Choosing moments to bound the energy of a pentagonal pyramid in the extended Hubbard model

The six sites have one orbital each, and the 10 bonds are 1–2–3–4–5–6, 1–5, 1–6, 2–6, 3–6 and 4–6. The Hamiltonian is H = −t Σ hᵢⱼ + U Σ nᵢ↑nᵢ↓ + V Σ (nᵢ − 1)(nⱼ − 1), where hᵢⱼ = Σσ (c†ᵢσ cⱼσ + h.c.) hops along a bond. Here t = 1, U = 2 and V = 0.5 on the bonds, so energies are in units of t.

E₀ is the lowest energy of this finite lattice model with five electrons. Which of 11 families of constraints raise a lower bound on it most cheaply?

Bounds are rounded outwards (lower ones down, upper ones up). Unless stated otherwise, gaps and percentages come from the printed numbers.

The one-electron levels are −3.449, −0.618 (twice), 1.449 and 1.618 (twice), so five free electrons leave an open shell, with three in the two orbitals at −0.618, at a total of −8.75. With the interaction, the best determinant found gives E₀ ≤ −7.191, and a Lanczos vector of spin 1/2 over 300 determinants gives E₀ ≤ −7.375. Their difference, 0.184, serves as the correlation energy.

A ground state chosen with total Sᶻ = ½ makes the matrix ⟨A†B⟩ positive semidefinite for A, B in any list of operators, and has ⟨A†(Σnᵢ − 5)⟩ = ⟨A†(Sᶻ − ½)⟩ = 0, so the least ⟨H⟩ under these conditions is a lower bound. The first list has 1, cᵢσ, nᵢ, nᵢ↑nᵢ↓, cᵢ↑cᵢ↓, the spins Sᵢ and their adjoints. Operators that lead to an impossible sector are set to annihilate the state. Averaging over the 10 permutations of the sites that preserve H leaves 39 unknown moments, and the bound is −8.890. No state has the optimal moments found. They make site 1 empty, single and double with probabilities p₀ = 0.126, p₁ = 0.874 and p₂ = 0.000, for which Cauchy–Schwarz limits √(⟨h₁₂⟩² + ⟨h₁₅⟩² + ⟨h₁₆⟩²) to √(8p₁)(√p₀ + √p₂) = 0.94, yet they have √(0.918² + 0.918² + 0.831²) = 1.54.

At site 1 the equations of motion are
  [c₁↑, H] = −c₂↑ − c₅↑ − c₆↑ + 2n₁↓c₁↑ + φc₁↑,
  [n₁↓c₁↑, H] = 2n₁↓c₁↑ + φn₁↓c₁↑ − (n₁↓c₂↑ − S⁻₁c₂↓ + c†₂↓c₁↑c₁↓) − (n₁↓c₅↑ − S⁻₁c₅↓ + c†₅↓c₁↑c₁↓) − (n₁↓c₆↑ − S⁻₁c₆↓ + c†₆↓c₁↑c₁↓),
where φ = 0.5(n₂ − 1) + 0.5(n₅ − 1) + 0.5(n₆ − 1) is the potential of the other sites.
They suggest some of these 11 candidates, each taken together with adjoints, spin-rotated images and i ↔ j:
- Hubbard operators: nᵢ↓cᵢ↑ on the 6 sites
- bond hops: c†ᵢσ cⱼσ′ on the 10 bonds
- spin-dressed electrons: Sᶻᵢcⱼ↑ + S⁻ᵢcⱼ↓ on the 10 bonds
- charge-dressed electrons: nᵢcⱼ↑ on the 10 bonds
- pair-dressed holes: c†ⱼ↓cᵢ↑cᵢ↓ on the 10 bonds
- spin twists: Sᵢ×Sⱼ on the 10 bonds
- assisted hops: Σσ (nᵢ,−σ − ½)c†ᵢσ cⱼσ on the 10 bonds
- distant spin dressings: Sᶻᵢcₖ↑ + S⁻ᵢcₖ↓ on the 5 pairs i, k two bonds apart
- distant charge dressings: nᵢcₖ↑ on the 5 pairs i, k two bonds apart
- two-site density matrices: ρ ⪰ 0 on the 10 bonds
- four-site density matrices: ρ ⪰ 0 on the 15 connected sets of four

Each round tries every candidate left. The table gives the share of the remaining gap that it closes, and in brackets the moments that it adds. Of those that close at least 2% and a third of the round's largest share, the best per added moment is kept. A row ends when its family is kept. We stop after four rounds. Figures for sets whose bounds aren't printed use unrounded values.

candidate | round 1 | round 2 | round 3 | round 4
Hubbard operators | 60% (14)
bond hops | 74% (82) | 45% (76) | 20% (68) | 22% (62)
spin-dressed electrons | 0% (71) | 13% (74) | 26% (104) | 28% (118)
charge-dressed electrons | 42% (67) | 52% (67) | 42% (64) | 58% (85)
pair-dressed holes | 21% (59) | 5% (69) | 11% (93) | 12% (116)
spin twists | 0% (18) | 0% (18) | 0% (18) | 0% (18)
assisted hops | 25% (81) | 2% (70) | 2% (67) | 0.4% (67)
distant spin dressings | 0% (25) | 14% (29) | 33% (38)
distant charge dressings | 18% (24) | 54% (28)
two-site density matrices | 23% (10) | 5% (0) | 4% (0) | 1% (0)
four-site density matrices | 96% (3237) | 97% (3223) | 98% (3195) | 98% (3157)

round | added | moments | largest block | seconds for the kept set | E₀ ≥ | gap/correlation energy
1 | Hubbard operators | 53 | 11 | 0.05 | −7.975 | 326%
2 | distant charge dressings | 81 | 13 | 0.05 | −7.650 | 149%
3 | distant spin dressings | 119 | 18 | 0.08 | −7.559 | 100%
4 | charge-dressed electrons | 204 | 25 | 0.3 | −7.453 | 42%

The distant spin dressings work together with the Hubbard operators: they raise the bound by under 0.001 in round 1, but by 0.083 in round 2. Once the Hubbard operators are in, the gain from bond hops falls from 1.125 to 0.271. Leaving one family out of the final set multiplies its gap by 4.3 (Hubbard operators), 2.1 (distant charge dressings), 2.1 (distant spin dressings) and 2.4 (charge-dressed electrons).

Here are some uncertified moments of the optima found, beside the symmetry-averaged trial state's.

moment | round 1 | round 2 | round 4 | trial state
⟨n₁⟩ | 0.872 | 0.867 | 0.871 | 0.873
⟨n₆⟩ | 0.640 | 0.665 | 0.644 | 0.635
⟨n₁↑n₁↓⟩ | 0.094 | 0.099 | 0.116 | 0.135
⟨n₆↑n₆↓⟩ | 0.083 | 0.070 | 0.080 | 0.085
⟨h₁₂⟩ | 0.874 | 0.877 | 0.877 | 0.888
⟨h₁₆⟩ | 0.827 | 0.814 | 0.815 | 0.820

The mean occupations per one-electron orbital, each rounded on its own, are:

level | round 1 | round 2 | round 4 | trial state
−3.449 | 1.994 | 1.990 | 1.982 | 1.983
−0.618 | 1.450 | 1.443 | 1.453 | 1.472
1.449 | 0.010 | 0.042 | 0.025 | 0.013
1.618 | 0.047 | 0.041 | 0.043 | 0.031

With the multipliers checked in interval arithmetic, the families kept give −7.453 ≤ E₀ ≤ −7.375. For other values of V, here is the bracket with the first list and Hubbard operators, and the share of it that one more family closes. Families that would need 1800 moments or more in the original model are left out.

V | 0 | 0.25 | 1 | 2
E₀ ≤ | −7.058 | −7.208 | −7.771 | −8.927
E₀ ≥ | −7.458 | −7.705 | −8.653 | −10.810
bond hops | 7% | 30% | 70% | 73%
spin-dressed electrons | 46% | 27% | 1% | 2%
charge-dressed electrons | 16% | 39% | 68% | 70%
pair-dressed holes | 14% | 9% | 0.4% | 2%
spin twists | 0% | 0% | 0% | 0%
assisted hops | 0% | 1% | 2% | 3%
distant spin dressings | 46% | 28% | 1% | 4%
distant charge dressings | 6% | 37% | 65% | 58%
two-site density matrices | 3% | 9% | 0.1% | 3%